Ising model on the fcc lattice, with J₁, J₂, J₃, J₄, J₅ and J₇

The infinite fcc lattice consists of the integer points (x, y, z) with x + y + z even, with metric R² = x² + y² + z². Each site has a spin σ = ±1, and H = Σ J σᵢσⱼ, counting each pair once, with couplings labelled by symmetry class.

class | R² | example | pairs per site
1 | 2 | (0,0,0) to (1,1,0) | 6
2 | 4 | (0,0,0) to (2,0,0) | 3
3 | 6 | (0,0,0) to (2,1,1) | 12
4 | 8 | (0,0,0) to (2,2,0) | 6
5 | 10 | (0,0,0) to (3,1,0) | 12
7 | 14 | (0,0,0) to (3,2,1) | 24

Bound the ground-state energy per site, E₀, for (J₁, J₂, J₃, J₄, J₅, J₇) = (−3, −2, 2, 1, −1, 1), (−5, 3, 3, −1, 2, 1), (5, 3, −2, −2, 1, 1) and (3, 1, 1, −2, 1, −1).

With spatial averages C = ⟨σᵢσⱼ⟩, the energy per site is E = 6J₁C₁ + 3J₂C₂ + 12J₃C₃ + 6J₄C₄ + 12J₅C₅ + 24J₇C₇. An inequality that holds in every state of a small cluster can be averaged over all the cluster's symmetry images. That makes it a linear constraint on these moments in any configuration, periodic or not. Below, a, b, c, … are the values on a cluster's sites, in order, and brackets give the classes of their pairs. Each step adds a constraint that the last optimum violates, and minimizes E again. The steps were picked from a wider search, with the final certificate known.

For (−3, −2, 2, 1, −1, 1), E = −18C₁ − 6C₂ + 24C₃ + 6C₄ − 12C₅ + 24C₇. Term by term, E ≥ −90 at the moments (C₁, C₂, C₃, C₄, C₅, C₇) = (1, 1, −1, −1, 1, −1).
On the triangle a (0,0,0), b (3,1,0), c (0,−1,1) [ac in class 1; ab in 5; bc in 7], ⟨(b+c−a)²⟩ = 3 − 2C₁ − 2C₅ + 2C₇ ≥ 1, as the sum is odd, so L₁ = 1 − C₁ − C₅ + C₇ ≥ 0. It was −2 at the last optimum; now linear programming gives E ≥ −66 at (1, 1, −1, −1, −1, −1).
On the equilateral triangle a (1,2,−1), b (0,0,0), c (2,1,1) [all pairs in class 3], (a+b+c)² ≥ 1 gives L₂ = 1 + 3C₃ ≥ 0. It was −2; now E ≥ −50 at (1, 1, −1/3, −1, −1, −1).
On (0,0,0), (2,0,0), (0,1,1) [ac in 1; ab in 2; bc in 3], (b+c−a)² ≥ 1 gives L₃ = 1 − C₁ − C₂ + C₃ ≥ 0. It was −4/3; now E ≥ −42 at (1, −1/3, −1/3, −1, −1, −1).
On (1,3,0), (3,0,1), (0,1,3) [all pairs in class 7], (a+b+c)² ≥ 1 gives L₄ = 1 + 3C₇ ≥ 0. It was −2; now E ≥ −34 at (1, −1/3, −1/3, −1, −1/3, −1/3).
On (2,0,0), (0,2,0), (0,0,2) [all pairs in class 4], (a+b+c)² ≥ 1 gives L₅ = 1 + 3C₄ ≥ 0. It was −2; now E ≥ −30 at (1, −1/3, −1/3, −1/3, −1/3, −1/3).
The certificate is E + 30 = 12L₁ + 6L₂ + 6L₃ + 4L₄ + 2L₅, in which no term is negative. From above, a search of periodic cells suggests σ = −1 only where z ≡ 0, 1 mod 4 (4-site cell). Per cell 8 of 24, 4 of 12, 32 of 48, 16 of 24, 16 of 48 and 64 of 96 pairs are antiparallel, and the moments are (1/3, 1/3, −1/3, −1/3, 1/3, −1/3), so E₀ = −30.
Relative to the ordering energy (a uniformly random configuration’s energy minus this one’s), 30, the gap went 200%, 120%, 67%, 40%, 13%, 0, and dropping one constraint reopens it to 53% (L₁), 40% (L₂), 27% (L₃), 27% (L₄) or 13% (L₅). The simpler choice of σ = +1 only where z ≡ 0 mod 3 (3-site cell) has moments (1/9, 5/9, −1/3, 1/9, 5/9, 1/9), so the certificate's nonzero terms are L₁ = 4/9, L₄ = 4/3 and L₅ = 4/3, and it lies 12·(4/9) + 4·(4/3) + 2·(4/3) = 40/3 above the lower bound.

For (−5, 3, 3, −1, 2, 1), E = −30C₁ + 9C₂ + 36C₃ − 6C₄ + 24C₅ + 24C₇. With L₁ to L₅, E ≥ −89 at (1, −1, −1/3, 1, −1, −1/3).
On (0,0,0), (1,1,0), (−1,0,1) [ab, ac in 1; bc in 3], (b+c−a)² ≥ 1 gives L₆ = 1 − 2C₁ + C₃ ≥ 0. It was −4/3; now E ≥ −69 at (1/3, −1, −1/3, 1, −1, −1/3).
On (0,0,0), (3,1,0), (0,2,0) [ac in 2; ab, bc in 5], (a+b+c)² ≥ 1 gives L₇ = 1 + C₂ + 2C₅ ≥ 0. It was −2; now E ≥ −49 at (1/3, 1/3, −1/3, 1, −2/3, −1/3).
On (1,−1,0), (0,0,0), (3,1,0) [ab in 1; ac in 4; bc in 5], (b+c−a)² ≥ 1 gives L₈ = 1 − C₁ − C₄ + C₅ ≥ 0. It was −1; now E ≥ −43 at (1/3, −1, −1/3, 2/3, 0, −1/3).
On (0,0,0), (2,0,0), (1,1,0) [ac, bc in 1; ab in 2], (a+b−c)² ≥ 1 gives L₉ = 1 − 2C₁ + C₂ ≥ 0. It was −2/3, but (1/3, −1/3, −1/3, 1/3, −1/3, −1/3) still reaches −43.
On a (0,0,0), b (3,1,0), c (0,3,1), d (0,0,2), e (3,1,2) [ad, be in 2; ab, ac, cd, de in 5; ae, bc, bd, ce in 7], ⟨(a+b+c+d+e)²⟩ = 5 + 4C₂ + 8C₅ + 8C₇ ≥ 1, so L₁₀ = 1 + C₂ + 2C₅ + 2C₇ ≥ 0. It was −2/3; now E ≥ −37 at (1/3, −1/3, −1/3, 2/3, 0, −1/3).
On the centred hexagon a (0,1,−1), b (1,2,−1), c (0,0,0), d (1,1,0), e (2,2,0), f (1,0,1), g (2,1,1) [ab, ac, ad, bd, be, cd, cf, de, df, dg, eg, fg in 1; ae, af, bc, bg, cg, ef in 3; ag, bf, ce in 4], ⟨(b+c+d+g−a−e−f)²⟩ = 7 − 12C₁ + 12C₃ − 6C₄ ≥ 1, so L₁₁ = 1 − 2C₁ + 2C₃ − C₄ ≥ 0. It was −1; now E ≥ −33 at (1/3, 1/3, −1/3, −1/3, −2/3, 0).
On a (1,0,−1), b (0,1,−1), c (1,−1,0), d (0,0,0), e (−1,1,0), f (2,2,0), g (0,−1,1), k (−1,0,1), l (2,0,2), m (0,2,2) [ab, ac, ad, bd, be, cd, cg, de, dg, dk, ek, gk in 1; ae, af, ag, bc, bf, bk, ck, cl, eg, em, gl, km in 3; ak, bg, ce, df, dl, dm, fl, fm, lm in 4; al, bm, cf, ef, gm, kl in 5; am, bl, cm, el, fg, fk in 7], ⟨(a+b+c−2d+e+f+g+k+l+m)²⟩ = 13 − 12C₁ + 24C₃ + 12C₅ + 12C₇ ≥ 1, so L₁₂ = 1 − C₁ + 2C₃ + C₅ + C₇ ≥ 0. It was −2/3; now E ≥ −27 at (1/2, 0, 0, 0, −1/2, 0).
The certificate is E + 27 = 3L₉ + 6L₁₀ + 6L₁₁ + 12L₁₂. Take σ = −1 only where x + y − z ≡ 0, 2 mod 8 (4-site cell). Per cell 6 of 24, 6 of 12, 24 of 48, 12 of 24, 36 of 48 and 48 of 96 pairs are antiparallel, which matches the optimum, so E₀ = −27.
Relative to the ordering energy, 27, the gap went 230%, 156%, 81%, 59%, 59%, 37%, 22%, 0, and dropping one constraint reopens it to 7.4% (L₉), 15% (L₁₀), 22% (L₁₁) or 22% (L₁₂). For general couplings the multipliers are 12J₅ − 6J₁ − 6J₂ − 12J₃ on L₆, 6J₅ − 12J₇ on L₇, (3J₁ + 9J₂ + 12J₃ + 6J₄ − 18J₅)/2 on L₉, (6J₅ + 24J₇ − 3J₁ − 3J₂ − 12J₃ − 6J₄)/2 on L₁₀, −6J₄ on L₁₁ and 3J₁ + 3J₂ + 12J₃ + 6J₄ − 6J₅ on L₁₂. Varying J₂ alone, the proof holds for 7/3 ≤ J₂ ≤ 3.

For (5, 3, −2, −2, 1, 1), E = 30C₁ + 9C₂ − 24C₃ − 12C₄ + 12C₅ + 24C₇. With L₁ to L₁₂, E ≥ −79 at (−1, −1, 1, 1, 1/3, −1/3).
On (0,0,0), (3,2,1), (1,1,2) [ac, bc in 3; ab in 7], (a+b−c)² ≥ 1 gives L₁₃ = 1 − 2C₃ + C₇ ≥ 0. It was −4/3; now E ≥ −63 at (−1, −1, 1/2, 1, 0, 0).
On (0,0,0), (1,1,0), (1,0,1) [all pairs in class 1], (a+b+c)² ≥ 1 gives L₁₄ = 1 + 3C₁ ≥ 0. It was −2; now E ≥ −43 at (−1/3, −1, 1/2, 1, 0, 0).
On (1,−1,0), (3,1,0), (0,0,2) [ac in 3; ab in 4; bc in 7], (b+c−a)² ≥ 1 gives L₁₅ = 1 − C₃ − C₄ + C₇ ≥ 0. It was −1/2; now E ≥ −37 at (−1/3, −1, 1/2, 1/2, 0, 0).
On a (0,1,−1), b (2,1,−1), c (0,0,0), d (2,0,0), e (−1,1,0), f (0,2,0), g (2,2,0), k (0,1,1), l (2,1,1) [ac, ae, af, bd, bg, ce, ck, dl, ef, ek, fk, gl in 1; ab, ak, bl, cd, cf, dg, fg, kl in 2; ad, ag, bc, bf, cl, dk, fl, gk in 3; al, bk, cg, df in 4; be, de, eg, el in 5], ⟨(a−b+c−d+e+f−g+k−l)²⟩ = 9 + 24C₁ − 16C₃ − 8C₄ − 8C₅ ≥ 1, so L₁₆ = 1 + 3C₁ − 2C₃ − C₄ − C₅ ≥ 0. It was −3/2; now E ≥ −129/5 at (−1/5, 1, 2/5, 2/5, −4/5, −1/5).
On a (0,0,0), b (1,1,0), c (3,1,0), d (0,2,0), e (1,0,1), f (3,0,1), g (1,2,1), k (3,2,1), l (0,0,2), m (1,1,2), o (3,1,2), p (0,2,2) [ab, ae, bd, be, bg, cf, ck, dg, el, em, fo, gm, gp, ko, lm, mp in 1; ad, al, bc, bm, co, dp, ef, eg, fk, gk, lp, mo in 2; ag, am, bf, bk, bl, bp, ce, cg, de, dm, eo, ep, fm, gl, go, km in 3; ap, bo, cm, dl, ek, fg in 4; ac, af, cd, dk, fl, kp, lo, op in 5; ak, ao, cl, cp, df, do, fp, kl in 7], ⟨(a−b+2c+d−e+2f−g+2k+l−m+2o+p)²⟩ = 24 + 24C₁ + 12C₂ − 48C₃ − 12C₄ + 32C₅ + 32C₇, so L₁₇ = 6 + 6C₁ + 3C₂ − 12C₃ − 3C₄ + 8C₅ + 8C₇ ≥ 0. It was −31/5; now E ≥ −257/11 at (−1/3, 5/11, −3/11, 31/33, −13/33, −1/3).
On a (1,0,−1), b (0,0,0), c (3,1,0), d (0,3,1), e (2,3,1), f (0,0,2), g (3,1,2), add these lines, whose means follow the arrows:
  ab → C₁
  bf + cg + de → 3C₂
  ac + ce + eg → 3C₃
  af + bc + bd + df + fg → 5C₅
  ad + ae + ag + be + bg + cd + cf + dg + ef → 9C₇
Over 2⁷ states the least sum is −3, so L₁₈ = 3 + C₁ + 3C₂ + 3C₃ + 5C₅ + 9C₇ ≥ 0. It was −58/33; now E ≥ −21 at (0, −1, 0, 1, 0, 0).
The certificate is E + 21 = (3/5)L₇ + (2/5)L₈ + (36/5)L₁₆ + (6/5)L₁₇ + (8/5)L₁₈ + (4/5)(1 − C₄). Take σ = −1 only where x + y − z ≡ 0 mod 4 (2-site cell, L1₁ order). Per cell 6 of 12, 6 of 6, 12 of 24, 0 of 12, 12 of 24 and 24 of 48 pairs are antiparallel, which matches the optimum, so E₀ = −21.
Relative to the ordering energy, 21, the gap went 276%, 200%, 105%, 76%, 23%, 11%, 0, and dropping one constraint reopens it to 0.23% (L₇), 0.41% (L₈), 40% (L₁₆), 23% (L₁₇) or 11% (L₁₈). As C₃ = (1/20)L₇ + (31/30)L₈ + (3/5)L₁₆ − (3/20)L₁₇ + (2/15)L₁₈ − (71/60)(1 − C₄), any configuration within ε of E₀ has −(71/48)ε ≤ C₃ ≤ (31/12)ε.

For (3, 1, 1, −2, 1, −1), E = 18C₁ + 3C₂ + 12C₃ − 12C₄ + 12C₅ − 24C₇. With L₁ to L₁₈, E ≥ −51 at (−1/3, −1/3, −1/3, 1, −1/3, 1).
On (0,0,0), (3,1,0), (0,2,2) [ac in 4; ab in 5; bc in 7], (a+b−c)² ≥ 1 gives L₁₉ = 1 − C₄ + C₅ − C₇ ≥ 0. It was −4/3; now E ≥ −37 at (−1/3, −1, −1/3, 1/3, 1/3, 1).
On the sites of L₁₅, (a−b+c)² ≥ 1 gives L₂₀ = 1 + C₃ − C₄ − C₇ ≥ 0. It was −2/3; now E ≥ −35 at (−1/3, −1/3, −1/3, −1/3, −1/3, 1).
On a (0,0,0), b (2,0,0), c (−1,1,0), d (0,3,1), e (2,3,1), f (0,0,2), g (2,0,2), add:
  ac → C₁
  af + bg − (ab + de + fg) → −C₂
  cd + cf → 2C₃
  −(ag + bf) → −2C₄
  ad + be + df + eg − bc → 3C₅
  −(ae + bd + ce + cg + dg + ef) → −6C₇
Over 2⁷ states the least sum is −3, so L₂₁ = 3 + C₁ − C₂ + 2C₃ − 2C₄ + 3C₅ − 6C₇ ≥ 0. It was −4; now E ≥ −26 at (−1/3, −1, −1/3, 1/4, 0, 5/12).
On a (0,−1,−1), b (−1,0,−1), c (1,0,−1), d (0,1,−1), e (−1,−1,0), f (1,−1,0), g (0,0,0), k (2,0,0), l (−1,1,0), m (1,1,0), o (0,2,0), p (0,−1,1), r (−1,0,1), s (1,0,1), t (0,1,1), u (0,0,2) [ab, ac, ae, af, ag, bd, be, bg, bl, cd, cf, cg, ck, cm, dg, dl, dm, do, eg, ep, er, fg, fk, fp, fs, gl, gm, gp, gr, gs, gt, km, ks, lo, lr, lt, mo, ms, mt, ot, pr, ps, pu, rt, ru, st, su, tu in 1; ad, ap, bc, br, cs, dt, ef, el, fm, gk, go, gu, lm, pt, rs in 2; ak, al, am, ar, as, bf, bm, bo, bp, bt, ce, cl, co, cp, ct, de, df, dk, dr, ds, es, et, eu, fr, ft, fu, kp, kt, lp, ls, lu, mp, mr, mu, or, os in 3; at, bs, cr, dp, em, fl, ko, ku, ou in 4; ao, au, bk, bu, cu, du, ek, eo, fo, kl, kr, op in 5], ⟨(a+b+c+d+e+f+2g+k+l+m+o+p+r+s+t+u)²⟩ = 19 + 120C₁ + 36C₂ + 72C₃ + 18C₄ + 24C₅ ≥ 1, so L₂₂ = 3 + 20C₁ + 6C₂ + 12C₃ + 3C₄ + 4C₅ ≥ 0. It was −155/12; now E ≥ −274/13 at (−7/234, −1, 29/234, 7/13, 29/234, 137/234).
On (0,0,0), (−2,2,0), (1,0,1) [ac in 1; ab in 4; bc in 7], (a−b+c)² ≥ 1 gives L₂₃ = 1 + C₁ − C₄ − C₇ ≥ 0. It was −2/13; now E ≥ −141/7 at (0, −1, 1/7, 3/7, 0, 4/7).
On a (0,0,0), b (2,0,0), c (0,2,0), d (2,2,0), e (3,0,1), f (3,2,1), g (0,1,3), add:
  be + df → 2C₁
  ac + bd + ef − (ab + cd) → C₂
  bf + de → 2C₃
  −(ad + bc) → −2C₄
  ag + cg − (ae + cf) → 0, in class 5
  −(af + bg + ce + dg + eg + fg) → −6C₇
Over 2⁷ states the least sum is −3, so L₂₄ = 3 + 2C₁ + C₂ + 2C₃ − 2C₄ − 6C₇ ≥ 0. It was −2; now E ≥ −341/19 at (−7/57, −7/57, −7/57, 41/57, −7/57, 3/19).
The certificate is E + 341/19 = (16/3)L₁₉ + (2/19)L₂₀ + (28/19)L₂₁ + (32/57)L₂₂ + (176/57)L₂₃ + (21/19)L₂₄. Take σ = −1 only where y ≡ 0 mod 2 (2-site cell, L1₀ order). Per cell 8 of 12, 0 of 6, 16 of 24, 0 of 12, 16 of 24 and 32 of 48 pairs are antiparallel, and the moments are (−1/3, 1, −1/3, 1, −1/3, −1/3), so −341/19 ≤ E₀ ≤ −15. The gap, (21/19)·(8/3) = 56/19, comes from L₂₄ = 8/3. The search did not close it.
Relative to the ordering energy, 15, the gap went 240%, 147%, 133%, 73%, 41%, 34%, 20%, and dropping one constraint widens it to 27% (L₁₉), 48% (L₂₁), 48% (L₂₂), 21% (L₂₃) or 34% (L₂₄). Dropping another loses only 0.077% (L₂₀) of that energy. The simpler choice of σ = +1 everywhere has moments (1, 1, 1, 1, 1, 1), so the certificate's nonzero term is L₂₂ = 48, and it lies (32/57)·48 = 512/19 above the lower bound.

The searches whose results were kept took 1 s, with candidate clusters and inequalities already listed.